Ground-state conditions that use the Hamiltonian: 8 electrons in 6 orbitals of V(NH₂)₄⁺ with its N11–H13 bond stretched to 1.15 Å

V(NH₂)₄⁺, tetrahedral at the metal, with its N11–H13 bond stretched from 1.02 to 1.15 Å. Bond lengths in Å: V–N11 1.86; N11–H12 1.02. We keep 8 electrons in 6 localized RHF/def2-SVP orbitals, and freeze the other 50. Filled in the mean field: 1 = σ(V–N11), 2 = σ(N11–H12), 3 = σ(N11–H13), 4 = π(V–N11). Empty: 5 = σ*(N11–H13), 6 = σ*(N11–H12).

H = Σ h_pq E_pq + ½ Σ (pq|rs)(E_pq E_rs − δ_qr E_ps), where E_pq = a_p†a_q + b_p†b_q, and a and b annihilate up and down electrons. Our bounds are for this finite model, defined by these rounded integrals, with h_pq = h_qp, (pq|rs) = (qp|rs) = (rs|pq) and all others zero. Repulsion integrals under 10 were replaced by their mean field. All energies are in millihartree.
h11 = −4506, h22 = −4517, h33 = −4295, h44 = −4049, h55 = −3390, h66 = −3359, h12 = −255, h13 = −235, h15 = −47, h16 = 8, h23 = −121, h25 = −11, h26 = −685, h35 = −729, h36 = −6, h56 = 56
(11|11) = 693, (11|22) = 467, (11|33) = 468, (11|44) = 542, (11|55) = 439, (11|66) = 440, (22|22) = 755, (22|33) = 468, (22|44) = 500, (22|55) = 438, (22|66) = 672, (33|33) = 678, (33|44) = 479, (33|55) = 629, (33|66) = 434, (44|44) = 543, (44|55) = 444, (44|66) = 457, (55|55) = 650, (55|66) = 408, (66|66) = 670
(12|12) = 25, (13|13) = 37, (14|14) = 72, (15|15) = 27, (16|16) = 25, (23|23) = 24, (24|24) = 37, (25|25) = 20, (26|26) = 163, (34|34) = 30, (35|35) = 165, (36|36) = 18, (45|45) = 18, (46|46) = 19, (56|56) = 17
(11|16) = −20, (11|23) = −20, (11|25) = −28, (11|26) = 123, (11|35) = 131, (11|36) = −29, (11|56) = −40, (22|12) = 49, (22|15) = −15, (22|16) = 38, (22|23) = 17, (22|26) = 53, (22|35) = 125, (22|36) = 22, (33|13) = 62, (33|15) = 36, (33|16) = −18, (33|23) = 27, (33|25) = 25, (33|26) = 109, (33|35) = 47, (44|12) = 21, (44|13) = 16, (44|15) = 10, (44|26) = 114, (44|35) = 119, (44|56) = −12, (55|13) = 50, (55|15) = 28, (55|16) = −13, (55|23) = 17, (55|25) = 21, (55|26) = 105, (66|12) = 34, (66|16) = 30, (66|35) = 115, (66|36) = 19
(12|13) = −16, (12|15) = −17, (12|16) = 22, (12|26) = 13, (12|35) = 10, (13|15) = 28, (13|16) = −19, (14|24) = 26, (14|34) = 21, (14|45) = 15, (14|46) = 15, (15|16) = −19, (23|25) = 20, (23|36) = 17, (23|56) = 16, (24|34) = 12, (24|46) = 21, (25|36) = 14, (25|56) = 16, (26|35) = 56, (34|45) = 19, (36|56) = 16

We want to raise a lower bound on the energy E of the lowest singlet by using that it is an eigenstate, and not just any state. The variational 2-RDM (two-electron reduced density matrix) lower bound, or bootstrap, is a semidefinite program. Its unknowns are the one- and two-body moments (expectation values), and it minimizes ⟨H⟩ under conditions that the true state meets. The moments that it finds, the minimizer, need not be those of any state. They can be taken real, and averaged over spin rotations and the changes of orbitals' signs that leave H unchanged. They obey the sum rules ⟨N⟩ = 8, ⟨E_pq N⟩ = 8⟨E_pq⟩ and ⟨S²⟩ = 0, with ⟨b_p†a_q S₊⟩ = 0 since S₊ = Σ a_p†b_p annihilates a singlet. The usual conditions are ⟨O†O⟩ ≥ 0 for every O that removes two electrons (the P condition), adds two (Q) or moves one (G), and each splits into a singlet and a triplet block by the spin of O. We first tried the removal, attachment and spin-flip conditions below on top of P, Q and G, with thresholds just under the exact ones, but together they closed under 1% of the gap. So, to give them more to do, we start with Q alone. At each step we try further conditions, going on to larger ones, up to a limit, if none gains much. We shortlist them by their results, and from that list keep the cheapest that gains at least nine tenths as much as the best.

For orbital 1, say, n1 = E11, m1 = 2 − n1, S1 is its spin, and z1, s1 and d1 project on zero, single and double occupation. A configuration lists the number of electrons in each orbital. The upper bound comes from a trial state, here the lowest singlet eigenvector, at −20857.688. Its main configurations, with their weights rounded down, are 222200 97.7%, 220220 1.2%, 202202 0.73%, 211211 0.21%. Numbers are computed in floating point unless they are called proved. Proved bounds are rounded outwards. Unproved energies and gains can be off by 1 in their last digit, as we round them so that they add up. Working uses the printed numbers, an expectation value given without working uses the unrounded moments, and a 0 may be a small number rounded.

If O takes the state into sectors whose energies are all at least E + Δ, then ⟨O†[H, O]⟩ ≥ Δ⟨O†O⟩. With O a combination of single annihilators (removal) or creators (attachment), this is a matrix condition on the two-body moments, as in the extended Koopmans theorem. For spin flips, O is a combination of the a_p†b_q, and we add the same inequality for O†, which cancels the three-body terms.

We need proved thresholds Δ. The trial state proves E ≤ −20857.687, and P, Q and G prove these bounds on the neighbouring sectors, all rounded outwards.
Removing an electron gives a doublet, at least −20289.172. So removal energies are at least −20289.172 − (−20857.687) ≥ 568.
Adding an electron gives a doublet, at least −20585.188. So attachment energies are at least −20585.188 − (−20857.687) ≥ 272.
Flipping a spin gives a triplet, at least −20527.235. So spin-flip energies are at least −20527.235 − (−20857.687) ≥ 330.

Step 1. Q alone gives −21380.907, which leaves a gap of 523.219. We show a few of the moments, rounded, in units of 10⁻³. We mostly pick ones that differ a lot from the trial state's, or that a test below depends on.
moment | meaning | trial state | minimizer
d5 | σ*(N11–H13) doubly occupied | 13 | −950
d6 | σ*(N11–H12) doubly occupied | 8 | −966
n5n6 | electrons in σ*(N11–H13) times electrons in σ*(N11–H12) | 3 | 1953
S5·S6 | spin correlation of σ*(N11–H13) and σ*(N11–H12) | −1 | −1447
E53 | an electron from σ(N11–H13) to σ*(N11–H13) | −12 | 246
E62 | an electron from σ(N11–H12) to σ*(N11–H12) | −7 | 162
E62E53 | electrons from σ(N11–H12) to σ*(N11–H12) and from σ(N11–H13) to σ*(N11–H13) | −82 | −454
Against the trial state, the minimizer changes the terms of H that move no electrons by −437.17. Among the others, it saves most on moving an electron from σ(N11–H13) to σ*(N11–H13) (−62.79), then two electrons from σ(N11–H12) and σ(N11–H13) to σ*(N11–H13) and σ*(N11–H12) (−41.84), then an electron from σ(N11–H12) to σ*(N11–H12) (−38.78).

The largest Δ at which each condition holds in the trial state is 609 for removal, 291 for attachment and 447 for spin flips, and in the minimizer 517, 497 and −19. That leaves out the eigenvectors of the right-hand side's matrix with eigenvalues under 0.0001.

At each step we search separately for broken removal, attachment and spin-flip inequalities, and reserve up to two numbered tests for them in this step, and up to one in each later step, even if other kinds of test promise more. To find the other numbered tests, we scan thousands of simple inequalities at the minimizer, and pick a few that it breaks, favouring short ones with a large estimated gain.

(1) This tests the energy of removing an electron from π(V–N11), with O = b4. We write out the commutator's largest terms, with the moments as plain numbers, and add the others last.
⟨O†[H, O]⟩ = ⟨603 − 219 E53 − 207 E62 + 464 m3 − 435 n5 − 447.5 n6 + 481.5 m2 + …⟩ = 603 − 219(0.2457) − 207(0.1625) + 464(0.0471) − 435(0.0497) − 447.5(0.0335) + 481.5(0.0296) + 2.17 ≈ 517.22
⟨O†O⟩ = ⟨1 − ½ m4⟩ = 1
With Δ = 568, ⟨O†[H, O]⟩ − Δ⟨O†O⟩ = 517.22 − 568(1) = −50.78, which is impossible. The trial state gives 40.89. Mixing in 50.78/91.67 ≈ 55% of the trial state would repair it, so alone it can close at most that much of the gap.

(2) This tests the energy of flipping a spin in σ*(N11–H13), with O = a5†b5.
⟨[O†, [H, O]]⟩ = ⟨(136/3) S5·S6 − 115 E53n6 − 56 E62E53 − (128/3) E52E65 + 125 E53m2 − (64/3) E62n5 − 56 E62E35 + …⟩ = (136/3)(−1.4468) − 115(−0.2882) − 56(−0.4545) − (128/3)(−0.1628) + 125(−0.043) − (64/3)(−0.2229) − 56(0.0738) + 6.36 ≈ 1.56
⟨O†O + OO†⟩ = ⟨n5 − 2 d5⟩ = 1.9503
With Δ = 330, ⟨[O†, [H, O]]⟩ − Δ⟨O†O + OO†⟩ = 1.56 − 330(1.9503) ≈ −642.04, which is impossible. The trial state gives 2.94.

(3) An orbital that is empty or doubly occupied acts as a spin ½ (Anderson's pseudospin), which adding a pair flips. W = ¼[(n5 − 1)(n6 − 1) − (E56² + E65²)] is a product of the pseudospins of σ*(N11–H13) and σ*(N11–H12). It is ¼ or −¾ if neither is singly occupied, and otherwise 0. So W ≤ ¼(1 − s5).
⟨¼(1 − s5) − W⟩ = ⟨¼ n6 + ½ d5 − ¼ n5n6 + ½ E65²⟩ = ¼(33) + ½(−950) − ¼(1953) + ½(0) = −955, which is impossible. The trial state gives 12.

Erdahl's T2 condition is ⟨O†O + OO†⟩ ≥ 0 for any sum O of products of a creator followed by two annihilators. The three-body terms cancel. Three sets in braces give the orbitals for each of O's three factors. We can ask that a few orbitals have a positive reduced density matrix, with only the electron numbers and spins that the other orbitals can complete. Its higher moments are new unknowns, shared with any other condition on those orbitals.
A condition's cost is its number of Lagrange multipliers: one for an equation or inequality, and r(r + 1)/2 for each spin block with r rows, which makes 2034 for P, Q and G. Its least eigenvalue is that of its matrix at the current minimizer, in the moments' units, with a row for each distinct product of operators. Its gain is the rise in the bound when we add it and solve again. A density matrix has a row for each allowed state. Higher moments are chosen to make the least eigenvalue as large as possible, even where kept conditions share them.
To search for good orbitals for a type of condition, we estimate the gains of many choices, solve with up to three of the most promising, and list the best. Other candidates may just take the orbitals of a numbered test. In all we solve with 15 conditions, and list 12.
condition | cost | least eigenvalue | gain
(1) alone | 1 | – | 18.033
(3) alone | 1 | – | 222.858
(2) alone | 1 | – | 363.324
T2 on {6}†{5}{3,5} | 7 | −1962 | 423.485
density matrix of {5,6} | 15 | −480 | 427.541
removal energies ≥ 568 | 21 | – | 18.033
attachment energies ≥ 272 | 21 | – | 0.000
triplet P | 120 | 0 | 0.000
singlet P | 231 | −984 | 477.101
spin-flip energies ≥ 330 | 666 | – | 445.743
singlet G | 666 | −1984 | 516.629
triplet G | 666 | −992 | 478.770
We keep singlet P, and the gap falls to 46.118.

Step 2.
moment | meaning | trial state | minimizer
z2 | σ(N11–H12) empty | 8 | 27
m2n5 | holes in σ(N11–H12) times electrons in σ*(N11–H13) | 3 | 93
m3n6 | holes in σ(N11–H13) times electrons in σ*(N11–H12) | 3 | 94
E52E63 | electrons from σ(N11–H12) to σ*(N11–H13) and from σ(N11–H13) to σ*(N11–H12) | 5 | 331
E62E53 | electrons from σ(N11–H12) to σ*(N11–H12) and from σ(N11–H13) to σ*(N11–H13) | −82 | −570
With K = n5 + n6 electrons excited, ⟨K(K − 1)⟩/⟨K⟩ would be 1 for double excitations alone. It is 1.02 in the trial state and 2.96 in the minimizer, whose excitations come in larger bunches.

(4) This tests the energy of flipping a spin in σ(N11–H12), σ(N11–H13), σ*(N11–H13) and σ*(N11–H12), with O = a2†b3 + a6†b5.
⟨[O†, [H, O]]⟩ = ⟨(244/3) E62E53 − 123 E53² − 121 E62² − (244/3) E52E63 + 192 m2n6 − 171.5 m3n6 − 168.5 m2n5 + …⟩ = (244/3)(−0.57) − 123(−0.3274) − 121(−0.3251) − (244/3)(0.3313) + 192(0.0933) − 171.5(0.0937) − 168.5(0.0932) + 11.87 ≈ 4.31
⟨O†O + OO†⟩ = ⟨½ m2 + ½ m3 + ½ n5 + ½ n6 − ½ m2m3 − ½ n5n6 + ⅔ S2·S3 + ⅔ S5·S6 − ⅔ E32E65 − (4/3) E62E35⟩ = 0.018
With Δ = 330, ⟨[O†, [H, O]]⟩ − Δ⟨O†O + OO†⟩ = 4.31 − 330(0.018) = −1.63, which is impossible. The trial state gives 37.32. So alone it can close at most 1.63/38.95 ≈ 4% of the gap.

(5) The spin of σ(N11–H13) can couple to σ(N11–H12) only while that holds one electron, and S2·S3 is −¾ in a singlet and ¼ in a triplet. So S2·S3 ≤ ¼ s2.
⟨¼ s2 − S2·S3⟩ = ¼(−8) − 6 = −8, which is impossible. The trial state gives 1.7.

The stability condition is ⟨[O†, [H, O]]⟩ ≥ 0 for every combination O of the E_pq, which keeps N and S and so can't lower the energy.
We solve with 15 conditions, and list 11.
condition | cost | least eigenvalue | gain
(4) alone | 1 | – | 0.178
density matrix of {2,3} | 15 | −4.1 | 1.155
removal energies ≥ 568 | 21 | – | 0.000
attachment energies ≥ 272 | 21 | – | 0.000
density matrix of {2,5,6} | 91 | −4.7 | 22.969
triplet P | 120 | 0.01 | 0.000
T2 on {3,6}†{2,5}{3,6} | 172 | −73 | 32.112
spin-flip energies ≥ 330 | 666 | – | 0.639
singlet G | 666 | −157 | 42.174
stability condition | 666 | – | 0.000
triplet G | 666 | −9.9 | 1.755
The last addition has cut the gain of removal energies ≥ 568 from 18.033 to 0.000. We keep singlet G, and the gap falls to 3.944.

Step 3. The unit is now 10⁻⁴.
moment | meaning | trial state | minimizer
d6 | σ*(N11–H12) doubly occupied | 79 | 104
m2n5 | holes in σ(N11–H12) times electrons in σ*(N11–H13) | 31 | 278
m3n6 | holes in σ(N11–H13) times electrons in σ*(N11–H12) | 30 | 276
E62² | a pair from σ(N11–H12) to σ*(N11–H12) | −1721 | −1964
E52E63 | electrons from σ(N11–H12) to σ*(N11–H13) and from σ(N11–H13) to σ*(N11–H12) | 46 | −1034
⟨K(K − 1)⟩/⟨K⟩ is 2.06, against 1.02 in the trial state.

(6) This tests the energy of flipping a spin in σ*(N11–H13) and σ*(N11–H12), with O = a5†b5 + a6†b6.
⟨[O†, [H, O]]⟩ = ⟨56 E52E63 − 56 E62E53 − (448/3) E62E35 − (224/3) E32E65 + 440 S3·S5 + (1304/3) S2·S6 + (160/3) S2·S5 + …⟩ = 56(−0.1034) − 56(−0.0749) − (448/3)(0.016) − (224/3)(−0.0135) + 440(−0.0016) + (1304/3)(−0.0016) + (160/3)(0.0028) + 0.63 ≈ −3.6
⟨O†O + OO†⟩ = ⟨n5 + n6 − 2 d5 − 2 d6 + (8/3) S5·S6⟩ = −0.0034
With Δ = 330, ⟨[O†, [H, O]]⟩ − Δ⟨O†O + OO†⟩ = −3.6 − 330(−0.0034) ≈ −2.48, which is impossible. The trial state gives 2.16. So alone it can close at most 2.48/4.64 ≈ 53% of the gap.

(7) An odd number of electrons in σ*(N11–H13) leaves a net spin. With Y = n5 − 1 and T = S5 + 2 S6, Y + 2Tz is odd, so its square is at least 1, and averaging over rotations gives 3Y² + 4T² ≥ 3.
⟨Y²⟩ = ⟨1 − n5 + 2 d5⟩ = 10000 − 287 + 2(139) = 9991
⟨T²⟩ = ⟨¾ s5 + 3 s6 + 4 S5·S6⟩ = ¾(9) + 3(6) + 4(−18) ≈ −47
⟨3Y² + 4T² − 3⟩ = 3(9991) + 4(−47) − 30000 = −215, which is impossible. The trial state gives 107.

We solve with 13 conditions, and list 9.
condition | cost | least eigenvalue | gain
(6) alone | 1 | – | 0.324
removal energies ≥ 568 | 21 | – | 0.000
attachment energies ≥ 272 | 21 | – | 0.000
(7) for every choice of orbitals | 30 | – | 0.473
T2 on {2,5}†{2}{3,6} | 46 | −28 | 1.606
density matrix of {2,5,6} | 91 | −10 | 2.732
triplet P | 120 | 2.6 | 0.000
spin-flip energies ≥ 330 | 666 | – | 0.341
triplet G | 666 | −111 | 2.564
The last addition has raised the gain of triplet G from 1.755 to 2.564. We keep the density matrix of {2,5,6}, and the gap falls to 1.212.

Step 4.
moment | meaning | trial state | minimizer
z4 | π(V–N11) empty | 2 | 6
m3n6 | holes in σ(N11–H13) times electrons in σ*(N11–H12) | 30 | 68
n5n6 | electrons in σ*(N11–H13) times electrons in σ*(N11–H12) | 28 | 74
S4·S6 | spin correlation of π(V–N11) and σ*(N11–H12) | 0 | −2
E52E63 | electrons from σ(N11–H12) to σ*(N11–H13) and from σ(N11–H13) to σ*(N11–H12) | 46 | −82
Against the trial state, the minimizer changes the terms of H that move no electrons by +1.92. Among the others, it saves most on moving two electrons from σ(N11–H12) and σ(N11–H13) to σ*(N11–H13) and σ*(N11–H12) (−0.63), then a pair from σ(N11–H13) to σ*(N11–H13) (−0.62), then a pair from σ(N11–H12) to σ*(N11–H12) (−0.59).
⟨K(K − 1)⟩/⟨K⟩ is 1.22, against 1.02 in the trial state.

(8) W = S4·S6 − S3·S4 vanishes unless π(V–N11) has an unpaired electron. If only orbital 6 has one too, W ≥ −¾, and if only 3 has, W ≥ −¼. If both have, W is 0 in the quartet and ±½√3 in the doublets. So, rounding down, W ≥ −⅞ s4.
⟨⅞ s4 + S4·S6 − S3·S4⟩ = ⅞(−2) + (−2) − 2 = −5.75, which is impossible. The trial state gives 0.

T1 is like T2, but for products of three annihilators. T2′ extends T2 by letting each of its two squares add its own single annihilators, on any of the same orbitals, to O. Braces limit O to some orbitals.
We solve with 20 conditions, and list 11.
condition | cost | least eigenvalue | gain
(8) alone | 1 | – | 0.108
density matrix of {4,6} | 15 | −0.60 | 0.088
removal energies ≥ 568 | 21 | – | 0.000
attachment energies ≥ 272 | 21 | – | 0.000
T2 on {2,5}†{5}{3,6} | 46 | −6.1 | 0.120
T2′ on {4,6} | 81 | −2.4 | 0.088
triplet P | 120 | 4.5 | 0.000
T1 on {2,3,5,6} | 220 | −11 | 0.243
T2 on {2,3,5,6}†{3,5}{3,6} | 484 | −17 | 0.406
spin-flip energies ≥ 330 | 666 | – | 0.000
triplet G | 666 | −5.2 | 0.207
We keep T2 on {2,3,5,6}†{3,5}{3,6}, and the gap falls to 0.806.

Step 5. The unit is now 10⁻⁵.
moment | meaning | trial state | minimizer
z4 | π(V–N11) empty | 24 | 51
m2n5 | holes in σ(N11–H12) times electrons in σ*(N11–H13) | 307 | 462
n5n6 | electrons in σ*(N11–H13) times electrons in σ*(N11–H12) | 282 | 553
S4·S6 | spin correlation of π(V–N11) and σ*(N11–H12) | 0 | −12
E53² | a pair from σ(N11–H13) to σ*(N11–H13) | −21926 | −22217

(9) The spin of π(V–N11) can't pair fully with σ*(N11–H13) and σ*(N11–H12) at once. They have spin j ≤ 1, and its product with a spin ½ is at least −(j + 1)/2. So S4·(S5 + S6) ≥ −s4.
⟨s4 + S4·S5 + S4·S6⟩ = −15 + 7 + (−12) = −20, which is impossible. The trial state gives 0.

We solve with 23 conditions, and list 12. From a long list like this one we also drop some at random, but never the best of all.
condition | cost | least eigenvalue | gain
removal energies ≥ 568 | 21 | – | 0.000
attachment energies ≥ 272 | 21 | – | 0.000
(9) for every choice of orbitals | 60 | – | 0.058
density matrix of {4,5,6} | 91 | −3.5 | 0.084
density matrix of {1,2,3} | 91 | −3.7 | 0.098
triplet P | 120 | 54 | 0.000
T1 on {2,3,5,6} | 220 | −45 | 0.054
density matrix of {2,3,5,6} | 507 | −8.1 | 0.481
spin-flip energies ≥ 330 | 666 | – | 0.000
triplet G | 666 | −92 | 0.221
T1 on {1,2,3,5,6} | 875 | −71 | 0.267
T2 on {1,2,3,5}†{2,3}{2,5,6} | 1200 | −60 | 0.263
We keep the density matrix of {2,3,5,6}, and the gap falls to 0.325.

How much does the threshold matter? The least spin-flip energy, from the sectors' lowest eigenvalues, is 440.8. We impose the spin-flip condition with several thresholds, valid or not.
Δ | bound at the start | with our other additions
130 | −20964.191 | −20858.013
330 | −20935.164 | −20858.013
451 | −20917.089 | −20857.953
476 | −20908.073 | over 100 above the trial state
546 | over 100 above the trial state | over 100 above the trial state
From Δ = 476 on, a result lies above the trial state's −20857.688. So a threshold that is only guessed can give a false bound.

Our five additions cost 1979. Leaving out each addition in turn would lose 0.146, 0.283, 0.000, 0.000 and 0.481. So T2 on {2,3,5,6}†{3,5}{3,6}, for one, could now be dropped. For comparison, P, Q and G leave 1.380 alone, or 0.014 with all of T2′.

For the conditions that we kept, the Lagrange multipliers write H as a constant plus terms with nonnegative expectation values (a sum-of-squares certificate, too long to print). Rounding them and the trial state, checking in exact arithmetic and rounding the result outwards proves −20858.013 ≤ E ≤ −20857.687.
Evaluating the certificate in the trial state shows where the remaining gap is, rounded so as to add up: 0.109 in Q, 0.014 in singlet P, 0.126 in singlet G, 0.019 in the density matrix of {2,5,6} and 0.057 in the density matrix of {2,3,5,6}. The other condition has under 0.001.